Positive kernels for the spin-1 chain with XX couplings 2/(r² + 1) and short-range XX bonds

Each site n ∈ ℤ has a spin Sₙ of length 1 (ħ = 1), and

H = Σₙ Σᵣ J(r) (SˣₙSˣₙ₊ᵣ + SʸₙSʸₙ₊ᵣ) + Σₙ [0.5 (SˣₙSˣₙ₊₁ + SʸₙSʸₙ₊₁)],

with J(r) = 2/(r² + 1) for every r ≥ 1. Bound the ground-state energy per site, e, with no cut-off on the range.

Bounds are rounded outwards (lower ones down, upper ones up), and each term of a lower bound is rounded down. Gaps and percentages come from the printed numbers.

For a block of ℓ adjacent spins with total spin T, let Q(ℓ) = (Tˣ)² + (Tʸ)² ≥ 0. Summed over positions, it holds each pair at distance r < ℓ with weight 2(ℓ − r), and each [(Sˣₙ)² + (Sʸₙ)²] with weight ℓ. Since J = 1, 2/5, 1/5, 2/17, 1/13, 2/37, … is convex, the numbers a(ℓ) = [J(ℓ − 1) − 2J(ℓ) + J(ℓ + 1)]/2 are positive: a(4) = 23/1105, a(5) = 73/8177, a(6) ≈ 0.00441, a(7) ≈ 0.00241, …. Per site, the sum of a(ℓ)Q(ℓ) over ℓ ≥ 4 is ½G(0) [(Sˣₙ)² + (Sʸₙ)²] + Σᵣ G(r) [SˣₙSˣₙ₊ᵣ + SʸₙSʸₙ₊ᵣ], where G equals J for r ≥ 3 and continues inwards along a straight line, G(2) = 24/85, G(1) = 31/85 and G(0) = 38/85. G is called a positive kernel because this operator is nonnegative.

Taking that operator out of H leaves J − G = 54/85 at r = 1 and 2/17 at r = 2, the short-range terms, and the self-energy −(19/85) [(Sˣₙ)² + (Sʸₙ)²]. This is the sum of the translates of

K = (193/340) (Sˣ₁Sˣ₂ + Sʸ₁Sʸ₂ + Sˣ₂Sˣ₃ + Sʸ₂Sʸ₃) + (2/17) (Sˣ₁Sˣ₃ + Sʸ₁Sʸ₃) − (19/255) [(Sˣ₁)² + (Sʸ₁)² + (Sˣ₂)² + (Sʸ₂)² + (Sˣ₃)² + (Sʸ₃)²],

and so at least K's lowest level per site. The sectors of K begin at −1.6086 for total Sᶻ = 0 (7 states), −1.496 for ±1 (6), −1.044 for ±2 (3) and −19/85 ≈ −0.224 for ±3 (1). So e ≥ −1.6086.

A matrix-product state of bond dimension 24, with blocks of over 49 spins bounded piecewise by Cauchy–Schwarz, gives e ≤ −1.421. It has ⟨Q(4)⟩ = 1.29, ⟨Q(5)⟩ = 2.13, ⟨Q(6)⟩ = 1.72, ⟨Q(7)⟩ = 2.49 and ⟨Q(12)⟩ = 2.96. Its Σ a(ℓ)⟨Q(ℓ)⟩ over 4 ≤ ℓ ≤ 49 is 0.073, which is 39% of the gap from −1.421 down to −1.6086.

Using only blocks with ℓ ≥ 6 gives G(0), …, G(4) ≈ 0.1913, 0.1684, 0.1455, 0.1227, 0.09979, so J − G ≈ 0.8316, 0.2545, 0.0773, 0.0179. Sharing each remaining term unevenly among its copies on five spins gives

K = 0.35 (Sˣ₁Sˣ₂ + Sʸ₁Sʸ₂) + 0.3 (Sˣ₂Sˣ₃ + Sʸ₂Sʸ₃) + 0.3316 (Sˣ₃Sˣ₄ + Sʸ₃Sʸ₄) + 0.35 (Sˣ₄Sˣ₅ + Sʸ₄Sʸ₅) + 0.2 (Sˣ₁Sˣ₃ + Sʸ₁Sʸ₃) − 0.1455 (Sˣ₂Sˣ₄ + Sʸ₂Sʸ₄) + 0.2 (Sˣ₃Sˣ₅ + Sʸ₃Sʸ₅) + 0.03865 (Sˣ₁Sˣ₄ + Sʸ₁Sʸ₄) + 0.03865 (Sˣ₂Sˣ₅ + Sʸ₂Sʸ₅) + 0.0179 (Sˣ₁Sˣ₅ + Sʸ₁Sʸ₅) + 0.05 [(Sˣ₁)² + (Sʸ₁)²] − 0.15 [(Sˣ₂)² + (Sʸ₂)²] + 0.1044 [(Sˣ₃)² + (Sʸ₃)²] − 0.15 [(Sˣ₄)² + (Sʸ₄)²] + 0.05 [(Sˣ₅)² + (Sʸ₅)²].

The lowest sectors of K begin at −1.4863 for total Sᶻ = 0, −1.476 for ±1, −1.398 for ±2 and −1.175 for ±3. So e ≥ −1.4863 − 0.0003 (rounding of the couplings) = −1.4866.

Below, couplings that fit in a cluster are bounded by minimizing over density matrices with equal left and right marginals. The longer ones are each set to their least value, about −1.414 J(r), or absorbed in a kernel that equals J at those distances. It is the straight line, or an optimized one that may hold any squares of weighted sums of 25 adjacent spins. A gap is the distance to −1.421 as a fraction of |e| ≈ 1.421.

spins | ΣJ beyond the cluster | bond by bond | gap | straight line | gap | optimized | gap | its time
3 | 0.75 | −2.427 | 71% | −1.584 | 11% | −1.547 | 8.9% | 0.07 s
4 | 0.55 | −2.375 | 67% | −1.536 | 8.1% | −1.517 | 6.8% | 0.1 s
5 | 0.44 | −2.025 | 43% | −1.485 | 4.5% | −1.471 | 3.5% | 0.4 s

Altogether −1.471 ≤ e ≤ −1.421. The lower bound comes from the table's optimized entry for five spins, by a separate certificate that is not printed. On five spins the optimized kernel leaves a gap of 0.050, 12 times smaller than the 0.604 from bounding far bonds one by one. The kernels there, and the uncertified means of SˣₙSˣₙ₊ᵣ + SʸₙSʸₙ₊ᵣ, are:

r | J | straight-line G | optimized G | mean with the optimized G | in the trial state
0 | – | 0.191 | 0.126 | – | –
1 | 1.0 | 0.168 | 0.091 | −1.147 | −1.109
2 | 0.40 | 0.146 | 0.073 | 0.948 | 0.848
3 | 0.20 | 0.123 | 0.065 | −0.948 | −0.751
4 | 0.12 | 0.100 | 0.066 | 1.145 | 0.680